A two-dimensional electron and a repulsive charge in a magnetic field and a parabolic dot, with a flux line: moment bounds

In effective atomic units H = ½(p + A)² + 2r² + 1/r in the continuum plane, with A_φ = 1.5r + 0.5/r and no spin. Enclose E, the lowest level that goes as e^(imφ) with m = −2 and vanishes at the origin.

Bounds are rounded outwards (lower ones down, upper ones up). Gaps and percentages come from the printed numbers.

The radial potential is 1.125/r² + 1/r − 2.25 + 3.125r². Without the charge, the lowest radial function is g = r^(3/2) exp(−1.25r²), at 4. Write E = 4 − b. Then b < 0, and g as a trial gives b ≥ −1.19 > −2.5.

The true radial function ψ is positive, so μⱼ = ∫rʲgψ dr are moments of a positive measure. Testing the equation against rʲg gives (b + 2.5j)μⱼ₊₁ = −μⱼ + ½j(j + 3)μⱼ₋₁. From μ₀ = 1,
  μ₁ = −1/b
  μ₂ = (−μ₁ + 2μ₀)/(b + 2.5) = (2 + 4b)/[b(5 + 2b)]
  μ₃ = (−μ₂ + 5μ₁)/(b + 5) = (−27 − 14b)/[b(5 + 2b)(5 + b)]
  μ₄ = (−μ₃ + 9μ₂)/(b + 7.5) = (234 + 424b + 72b²)/[b(5 + 2b)(5 + b)(15 + 2b)]
  μ₅ = (−μ₄ + 14μ₃)/(b + 10) = (−5904 − 4120b − 464b²)/[b(5 + 2b)(5 + b)(15 + 2b)(10 + b)]
  μ₆ = (−μ₅ + 20μ₄)/(b + 12.5) = (105408 + 187200b + 46688b² + 2880b³)/[b(5 + 2b)(5 + b)(15 + 2b)(10 + b)(25 + 2b)]

So every Hankel determinant of the moments is positive. Each is cleared of positive factors here, and solved within the interval left so far.
  μ₀μ₂ − μ₁²: −5 + 4b² > 0, so b ≤ −1.1180.
  μ₁μ₃ − μ₂²: 115 + 40b − 68b² − 16b³ > 0, so b ≥ −1.1756.
  3×3, from μ₀ to μ₄: −8250 + 13125b + 28200b² − 1600b³ − 14480b⁴ − 4944b⁵ − 448b⁶ > 0, so b ≤ −1.1543.
  3×3, from μ₁ to μ₅: 11900250 + 16195125b + 1088550b² − 8150400b³ − 5617360b⁴ − 1577072b⁵ − 198048b⁶ − 9088b⁷ > 0, so b ≥ −1.1563.
  4×4, from μ₀ to μ₆: 167513062500 + 393158812500b + 96698990625b² − 425289300000b³ − 382224990000b⁴ − 17340098000b⁵ + 126575744000b⁶ + 78010161600b⁷ + 23078320000b⁸ + 3924460800b⁹ + 389951232b¹⁰ + 21009408b¹¹ + 473088b¹² > 0, so b ≤ −1.1554.

To illustrate, take b a little off the final result. At b = −1.17, μ₁ to μ₅ are 0.854701, 0.861127, 0.890960, 1.08360 and 1.28990, and the matrix from μ₁ has pivots 0.855, 0.0234 and −1.1. At b = −1.14, μ₁ to μ₄ are 0.877193, 0.825593, 0.922376 and 1.02326, and the matrix from μ₀ has pivots 1.00, 0.0561 and −0.36. So both are excluded.

Exact root isolation continues this, with abs(b) taken at the last upper bound:
last moment | degree in b | b ≥ | b ≤ | gap/abs(b) | seconds
μ₂ | 2 | −1.190 | −1.118 | 0.062 | 0.003
μ₃ | 3 | −1.176 | −1.118 | 0.050 | 0.003
μ₄ | 6 | −1.176 | −1.154 | 0.019 | 0.003
μ₅ | 7 | −1.1563 | −1.1543 | 0.0017 | 0.003
μ₆ | 12 | −1.15621 | −1.15547 | 6.4e-4 | 0.006
μ₇ | 14 | −1.155557 | −1.155470 | 7.5e-5 | 0.007
μ₈ | 20 | −1.155557 | −1.155523 | 2.9e-5 | 0.01
μ₉ | 22 | −1.1555279 | −1.1555232 | 4.1e-6 | 0.02
μ₁₀ | 30 | −1.1555279 | −1.1555261 | 1.6e-6 | 0.04
μ₁₁ | 33 | −1.15552642 | −1.15552614 | 2.4e-7 | 0.04
So 5.15552614 ≤ E ≤ 5.15552642. First-order theory gives b ≈ −√2.5·Γ(2)/Γ(5/2) ≈ −1.1894, which overstates the repulsion by 2.9%.